Certified correlations of a spin-(2, ½, ½) Heisenberg strip with three sites, two triangles and one square per cell

Each cell n ∈ ℤ has spins aₙ, bₙ and cₙ of lengths 2, ½ and ½ (ħ = 1), and

H = Σₙ [0.5 (aₙ·bₙ + aₙ·cₙ + bₙ·aₙ₊₁ + cₙ·aₙ₊₁) − bₙ·bₙ₊₁ − cₙ·cₙ₊₁].

Bound the mean of O = aₙ·bₙ, averaged over n, in every ground state, and then other correlations.

Bounds are rounded outwards (lower ones down, upper ones up). Widths come from the printed bounds.

The spectrum of O runs from −1.5 to 1. A matrix-product state of bond dimension χ = 48 has energy at most U = −2.8848 per cell. A ground state of H is a trial state for H + tΣₙO, so if that operator's energy is at least L(t), then t⟨O⟩ ≥ L(t) − U.

For t = 2, that operator is the sum of the translates of

K = 2 a₁·b₁ + 0.5 a₂·b₂ + 0.5 a₁·c₁ + 0.5 b₁·a₂ + 0.5 c₁·a₂ − b₁·b₂ − c₁·c₂.

The lowest sectors of K begin at −5.053 for total spin 1, −5.760 for 2 and −5.436 for 3. So ⟨O⟩ ≥ (−5.760 + 2.8848)/2 ≥ −1.438.

For t = −0.5, take

K = 0.5 a₁·c₁ + 0.5 b₁·a₂ + 0.5 c₁·a₂ − b₁·b₂ − c₁·c₂.

The lowest sectors of K begin at −2.168 for total spin 1, −2.463 for 2 and −2.251 for 3. So ⟨O⟩ ≤ (−2.463 + 2.8848)/(−0.5) ≤ −0.843.

Averaged over translations, any state's density matrix on the consecutive sites a₁, b₁, c₁, a₂, b₂, c₂, a₃, b₃ (written a₁…b₃) has equal marginals on its first and last five spins. Minimizing the energy over all such matrices, at round values of t picked with hindsight from the optimization below, gives:

t | L(t) | ⟨O⟩
−1 | −2.056 | ≤ −0.828
−0.5 | −2.364 | ≤ −1.041
−0.2 | −2.6837 | ≤ −1.005
0.2 | −3.1718 | ≥ −1.435
0.5 | −3.565 | ≥ −1.361
1 | −4.250 | ≥ −1.366

With t optimized for each side, and shown rounded, the interval closes as follows. Each row rests on separate certificates, which are not printed. At infinite t, H drops out, which leaves a bound on O alone, such as an end of its spectrum. Widths are fractions of the operator's spectral range.

best cluster tried of each length, by L(0) | L(0) | best t (lower, upper) | ⟨O⟩ | width | time
b₁…c₂ | −3.50001 | ∞, −0.7692 | −1.5 to −0.700 | 32% | 0.1 s
a₁…c₂ | −3.00001 | 1.8, −0.62 | −1.437 to −0.944 | 20% | 0.4 s
a₁…a₃ | −2.925 | 0.67, −0.38 | −1.360 to −1.050 | 12% | 0.7 s
a₁…b₃ | −2.922 | 0.64, −0.38 | −1.358 to −1.051 | 12% | 3 s

Without any U, a₁…b₃ allows −1.5 to 1; with U = −2.49999 (χ = 1), −1.5 to −0.477; with U = −2.745 (χ = 2), −1.464 to −0.795; with U = −2.876 (χ = 4), −1.371 to −1.029.

The same method bounds other means. The last two columns, from the density matrix that gives L(0) and from the trial state, are uncertified.

operator | spectral range | proved on a₁…b₃ | width | at L(0) | trial state
aₙ·bₙ | 2.5 | −1.358 to −1.051 | 12% | −1.224 | −1.217
bₙ·bₙ₊₁ | 1 | 0.200 to 0.25 | 5.0% | 0.236 | 0.226
bₙ·cₙ | 1 | 0.234 to 0.25 | 1.6% | 0.250 | 0.250
cₙ·bₙ₊₁ | 1 | 0.193 to 0.25 | 5.7% | 0.235 | 0.226
aₙ·aₙ₊₁ | 10 | 3.606 to 3.989 | 3.8% | 3.908 | 3.801
aₙ·bₙ₊₁ | 2.5 | −1.150 to −0.743 | 16% | −0.972 | −0.880
cₙ·bₙ₊₂ | 1 | 0.122 to 0.25 | 13% | 0.235 | 0.191
aₙ·aₙ₊₂ | 10 | 3.171 to 3.985 | 8.1% | 3.879 | 3.513

These averages over n have consequences. The spins aₙ and bₙ are entangled for at least some n, as −1.051 < −1, the limit for separable states.